Hydrogen in a spherical cavity with a metal wall: local-energy bounds

In atomic units, H = −½∇² − 1/r + 1/6 − 3/(36 − r²) acts in the 3D continuum region r < 6, with ψ = 0 at r = 6. The last two terms are the potentials of the charge that the nucleus and the electron induce on the grounded wall. Bound E, the lowest level with ℓ = 1, from both sides. Levels are counted within that sector.

Bounds are rounded outwards (lower ones down, upper ones up). Gaps come from the printed numbers.

Put r = 6x and write the radial function as r f(x). On 0 < x < 1,
  Hf = [−(x − x³)f″ − (4 − 4x²)f′ − (12 − 6x − 12x² + 12x³)f]/(72x − 72x³).
The boundary condition is f(1) = 0. If f > 0 inside, E lies between the extremes of the local energy e = Hf/f (Barta). For e to stay finite, f needs f′(0) = −3f(0) (the cusp) and f″(1) = −f′(1).

For f = a₀ + a₁x + a₂x² + a₃x³ that means 3a₀ + a₁ = 0, a₀ + a₁ + a₂ + a₃ = 0 and a₁ + 4a₂ + 9a₃ = 0, so f = 1 − 3x + 3x² − x³ = (1 − x)(1 − 2x + x²). It has a multiple zero at an end, and gives no two-sided bound.

Degree 5 allows:
  f = (1 − x)(8 − 16x + 18x² − 11x³ + 3x⁴) = 8 − 24x + 34x² − 29x³ + 14x⁴ − 3x⁵,
  f′ = −24 + 68x − 87x² + 56x³ − 15x⁴,
  f″ = 68 − 174x + 168x² − 60x³,
  (72x − 72x³)·Hf = −4x − 30x² + 116x³ − 48x⁴ − 244x⁵ + 378x⁶ − 204x⁷ + 36x⁸,
  e = (−2 − 19x + 22x² + 39x³ − 66x⁴ + 18x⁵)/(288 − 288x + 72x² + 252x³ − 288x⁴ + 108x⁵).
Expand both polynomials in x^j(1 − x)^(5 − j):
j | numerator | denominator | ratio
0 | −2 | 288 | −0.0069
1 | −29 | 1152 | −0.0252
2 | −74 | 1800 | −0.0411
3 | −29 | 1620 | −0.0179
4 | −8 | 720 | −0.0111
5 | −8 | 144 | −0.0556
The denominators are positive, so f has no other zero and e is a weighted mean of the ratios. Rows 5 and 0 prove −0.0556 ≤ E ≤ −0.0069.

Degree 8 does better:
  f = (1 − x)(242 − 484x + 578x² − 450x³ + 250x⁴ − 93x⁵ + 21x⁶ − 2x⁷) = 242 − 726x + 1062x² − 1028x³ + 700x⁴ − 343x⁵ + 114x⁶ − 23x⁷ + 2x⁸,
  f′ = −726 + 2124x − 3084x² + 2800x³ − 1715x⁴ + 684x⁵ − 161x⁶ + 16x⁷,
  f″ = 2124 − 6168x + 8400x² − 6860x³ + 3420x⁴ − 966x⁵ + 112x⁶,
  (72x − 72x³)·Hf = −456x + 1404x² − 1888x³ + 2104x⁴ − 3320x⁵ + 5200x⁶ − 5576x⁷ + 3712x⁸ − 1456x⁹ + 300x¹⁰ − 24x¹¹,
  e = (−114 + 123x − 112x² + 179x³ − 360x⁴ + 401x⁵ − 232x⁶ + 63x⁷ − 6x⁸)/(4356 − 4356x + 1692x² + 2304x³ − 3600x⁴ + 2826x⁵ − 1296x⁶ + 342x⁷ − 36x⁸).
Expand both polynomials in x^j(1 − x)^(8 − j):
j | numerator | denominator | ratio
0 | −114 | 4356 | −0.026171
1 | −789 | 30492 | −0.025876
2 | −2443 | 93168 | −0.026221
3 | −4294 | 164916 | −0.026037
4 | −4820 | 185760 | −0.025947
5 | −3568 | 136782 | −0.026085
6 | −1688 | 64494 | −0.026173
7 | −466 | 17856 | −0.026098
8 | −58 | 2232 | −0.025986
Rows 2 and 1, rounded outwards, prove −0.026222 ≤ E ≤ −0.025875. Subdivision sharpens that to −0.026171 ≤ E ≤ −0.025985, with e least at x = 0.

The next level in the sector is Δ ≈ 0.443 higher. Polynomials fitted to flatten e about a numerical solution's energy, checked exactly, give:
degree | lower | upper | gap/Δ | seconds
5 | −0.034 | −0.017 | 0.038 | 0.007
7 | −0.026105 | −0.026030 | 1.7e-4 | 0.01
9 | −0.026073 | −0.026061 | 2.7e-5 | 0.02
11 | −0.02606696 | −0.02606656 | 9.0e-7 | 0.02

At E ≈ −0.02607 the eigenfunction's series begins 1 − 3x + 4.39x² − 4.24x³ + 2.84x⁴ − 1.24x⁵, and f/242 begins 1 − 3x + 4.39x² − 4.25x³ + 2.89x⁴ − 1.42x⁵. The printed f of degree 8 has ⟨r⟩ ≈ 3.313, against 3.313 for the eigenfunction (both uncertified). Its bounds are 4.2e-4 Δ apart, while its mean energy agrees with E to 1e-8 Δ.

Local-energy bounds on the lowest level at four values of ℓ:
ℓ | lower | upper
0 | −0.42516 | −0.42515
1 | −0.02607 | −0.02606
2 | 0.17925 | 0.17926
3 | 0.39718 | 0.39719
So E lies above the lowest level of ℓ = 0, and below every level of ℓ = 2 and 3.